Weighted clusters for the spin-1/2 XXZ model in a field on the doubled tungsten carbide net, J = (1, 1), Δ = 0.5, h = 3.5

Spins 1/2 sit on the infinite doubled tungsten carbide net (two copies, or layers, joined site by site). Its 3D cell has four sites (A1 to A4), and A3(−1,0,0) is A3 shifted by (−1,0,0) cells. Each cell's 14 bonds form two symmetry classes:
class 1, J₁ = 1: A1–A3, A1–A3(−1,0,0), A1–A3(0,1,0), A1–A3(0,0,1), A1–A3(−1,0,1), A1–A3(0,1,1), A2–A4, A2–A4(−1,0,0), A2–A4(0,1,0), A2–A4(0,0,1), A2–A4(−1,0,1), A2–A4(0,1,1) (in a layer, making separate nets)
class 2, J₂ = 1: A1–A2, A3–A4 (rungs, making dimers)
H = Σ J (SˣᵢSˣⱼ + SʸᵢSʸⱼ + Δ SᶻᵢSᶻⱼ) − h Σ Sᶻᵢ counts each bond once, with Δ = 0.5, h = 3.5 and ħ = 1. Bound the ground-state energy per site, e.

Bounds are rounded outwards (lower ones down, upper ones up), and a tiny safety margin can shift even round values. Unless stated otherwise, gaps and percentages come from the printed numbers.

Let t₁, t₂ be the means of ⟨SˣSˣ + SʸSʸ⟩ over each class, z₁, z₂ those of ⟨SᶻSᶻ⟩ over each class and m that of ⟨Sᶻ⟩ over the sites. Then e = 3t₁ + 0.5 t₂ + 1.5 z₁ + 0.25 z₂ − 3.5 m. Let each bond take the field 0.5 |J| from each end. One bond splits by its total Sᶻ, with levels −0.625, 0.375, −0.375, 0.625. Term by term, e ≥ −(7/2) × 0.625 = −2.1875.

Any state bounds e from above. These repeat a unit along the given cell vectors, perhaps with commuting or disjoint gates on top, so that interval arithmetic can evaluate them on the infinite lattice.
optimized unit | repeated by | e ≤
four unentangled spins | (1,0,0) (0,1,0) (0,0,1) | −1.4583
four spins with 14 commuting gates exp(−iθSᶻSᶻ), one a bond, in local axes | (1,0,0) (0,1,0) (0,0,1) | −1.4822
one 16-site cluster | (1,2,0) (1,0,1) (1,0,−1) | −1.4721
one 16-site cluster joined by four 4-site gates | (1,2,0) (1,0,1) (1,0,−1) | −1.4801

For Anderson's cluster bound, spread one cell's total couplings, 12 for t₁, 2 for t₂, 6 for z₁, 1 for z₂ and −14 for m, over the matching terms in a cluster, to make an operator W. Averaged over its symmetry copies, ⟨W⟩ = 4e in the ground state, so e ≥ λ/4 for its lowest eigenvalue λ. The weights can be tuned, and other terms added with weights that cancel over equivalent places, since neither changes that average. These are six of 42 clusters tried with tuned weights, each the best trade-off of bound and simplicity in its size range, except III, picked as a weaker contrast:
I, a class-1 square with one of its 19 neighbours: A1, A3, A1(1,0,0), A3(0,0,1), A4
II, A1 with six of its seven neighbours: A1, A3(−1,0,0), A3(0,1,0), A3(−1,0,1), A3(0,1,1), A3(0,0,1), A2
III, a class-1 square with three of its 19 neighbours: A1, A3, A1(1,0,0), A3(0,0,1), A1(0,−1,0), A4, A4(0,0,1)
IV, A1 with its seven neighbours: A1, A2, A3, A3(−1,0,0), A3(0,1,0), A3(0,0,1), A3(−1,0,1), A3(0,1,1)
V, A1 with its seven neighbours and four further sites: A1, A3, A3(−1,0,0), A3(0,1,0), A3(0,0,1), A3(−1,0,1), A3(0,1,1), A2, A1(0,0,−1), A1(0,0,1), A1(−1,0,0), A1(0,1,0)
VI, a class-2 bond with its twelve neighbours: A1, A2, A3, A4, A3(−1,0,0), A3(0,1,0), A3(0,0,1), A4(−1,0,0), A4(0,1,0), A4(0,0,1), A3(−1,0,1), A3(0,1,1), A4(−1,0,1), A4(0,1,1)

The table has certified lower bounds on e, with the number of free weights in brackets. The gap is from a row's best bound to the best trial state's energy, relative to that energy's magnitude, 1.4822.
cluster | sites | bonds by class | equal weights | tuned weights | added pair terms | added three-site terms | gap | seconds
I | 5 | 4+1 | −1.7914 | −1.6687 (5) | none free | −1.6687 (9) | 13% | 0.1
II | 7 | 5+1 | −2.1267 | −1.5783 (8) | −1.5783 (18) | −1.5783 (65) | 6.5% | 0.5
III | 7 | 6+2 | −1.8581 | −1.6038 (2) | −1.6028 (4) | −1.6028 (8) | 8.1% | 0.4
IV | 8 | 6+1 | −2.1354 | −1.5632 (2) | none free | none free | 5.5% | 0.6
V | 12 | 16+1 | −1.7051 | −1.5443 (13) | −1.5345 (31) | −1.5338 (161) | 3.5% | 22
VI | 14 | 12+7 | −1.9592 | −1.5386 (3) | none free | not run | 3.8% | 4
On V, tuned weights close 72% of the gap from −1.7051, added pair terms 4.4% and added three-site terms 0.31%.

Number the sites of V from 1 to 12. Each row's terms share its weight evenly.
for | terms | equal weight | mean in a ground state of that W | tuned weight
t₁ | 1–2, 1–5 | 1.5 | −0.153 | 1.53
t₁ | 1–3, 1–4, 1–6, 1–7 | 3 | −0.189 | 8
t₁ | 2–9, 5–10 | 1.5 | −0.103 | −0.54
t₁ | 3–9, 4–9, 6–10, 7–10 | 3 | −0.154 | 1.67
t₁ | 3–11, 4–12, 6–11, 7–12 | 3 | −0.097 | 1.34
t₂ | 1–8 | 2 | −0.309 | 2
z₁ | 1–2, 1–5 | 0.75 | −0.065 | 2.78
z₁ | 1–3, 1–4, 1–6, 1–7 | 1.5 | −0.065 | 1.4
z₁ | 2–9, 5–10 | 0.75 | 0.125 | 0.97
z₁ | 3–9, 4–9, 6–10, 7–10 | 1.5 | 0.090 | 0.27
z₁ | 3–11, 4–12, 6–11, 7–12 | 1.5 | 0.144 | 0.58
z₂ | 1–8 | 1 | −0.129 | 1
m | 1 | −7/6 | −0.108 | −6.03
m | 2, 5 | −7/3 | 0.432 | −1.46
m | 3, 4, 6, 7 | −14/3 | 0.358 | −4.17
m | 8 | −7/6 | 0.331 | −0.97
m | 9, 10 | −7/3 | 0.313 | −0.77
m | 11, 12 | −7/3 | 0.427 | −0.6
Equal weights let m be −0.108 on site 1 but 0.432 on the equivalent site 2. Tuning gives these two terms the weights −6.0 and −0.73, and both means become 0.287 in a mixture of the tuned W's lowest states. For total Sᶻ = 2, 3, 4, 5, 6, W's lowest levels are −6.0818, −6.1766, −6.1771, −6.0063, −5.2500, and no other sector goes below the least of them. With these rounded weights, interval Cholesky factorization proves W ≥ −6.1771, so e ≥ −1.5443.

That optimum still tells apart operators that the lattice makes equivalent. Added terms equalize the sets (a) and (b) in turn, each the best of up to four tried, using six of the 18 further free weights.
set | added terms | mean just before its turn | weight
(a) | SˣSˣ + SʸSʸ on 1–11, 1–12 | 0.154 | −3.52
(a) | SˣSˣ + SʸSʸ on 2–3, 2–4, 5–6, 5–7 | 0.178 | 2.2
(a) | SˣSˣ + SʸSʸ on 3–4, 6–7 | 0.178 | 1.13
(a) | SˣSˣ + SʸSʸ on 11–12 | 0.173 | 0.19
(b) | Sᶻ₁Sᶻ₁₂, Sᶻ₁Sᶻ₁₁ | 0.078 | −1.99
(b) | Sᶻ₂Sᶻ₄, Sᶻ₂Sᶻ₃, Sᶻ₅Sᶻ₇, Sᶻ₅Sᶻ₆ | 0.083 | 1.28
(b) | Sᶻ₃Sᶻ₄, Sᶻ₆Sᶻ₇ | 0.083 | 0.59
(b) | Sᶻ₁₁Sᶻ₁₂ | 0.083 | 0.12
The 18 earlier weights are now 3.18, 7.61, 0.49, 1.95, −1.23, 2, 2.09, 2.58, 0.21, −0.6, 1.72, 1, −7.19, −1.61, −3.18, −0.96, −0.61, −0.45. With this rounding, W ≥ −6.1427, so e ≥ −1.5357, a gain of 0.0086. With unrounded weights, the two steps bring 85% and 15% of the gain. The table's −1.5345 comes from a separate certificate, with all 31 free weights tuned to seven decimals.

The best lower bound is the table's entry for V with added three-site terms, whose certificate isn't printed. So −1.5338 ≤ e ≤ −1.4822, which is 0.0239 to 0.0755 below the unentangled state's −1.4583.
uncertified mean | optimum of cluster V | best trial state | difference × coefficient in e
t₁ | −0.1722 | −0.1559 | 0.0489
t₂ | −0.1777 | −0.1559 | 0.0109
z₁ | 0.0733 | 0.0880 | 0.0221
z₂ | 0.0717 | 0.0880 | 0.0041
m | 0.3018 | 0.3116 | −0.0343
The last column adds up to 0.0517, which differs from cluster V's gap of 0.0516 owing to rounding.

Retuning cluster V, without added terms, at other values of h gives these bounds, beside some of its uncertified means:
h | e ≥ | m
0.5 | −1.0529 | 0.04
1.5 | −1.1343 | 0.12
2.5 | −1.2977 | 0.20
4.5 | −1.8767 | 0.39
5.5 | −2.3126 | 0.50
7.5 | −3.3126 | 0.50
Used as a trial state at another h, the original ground state has energy e + (−m)(h − 3.5), which can't be below that row's bound. Since e ≤ −1.4822, h = 4.5 gives m ≤ (−1.8767 + 1.4822)/(−1) ≤ 0.395 and h = 2.5 gives m ≥ (−1.2977 + 1.4822)/1 ≥ 0.184.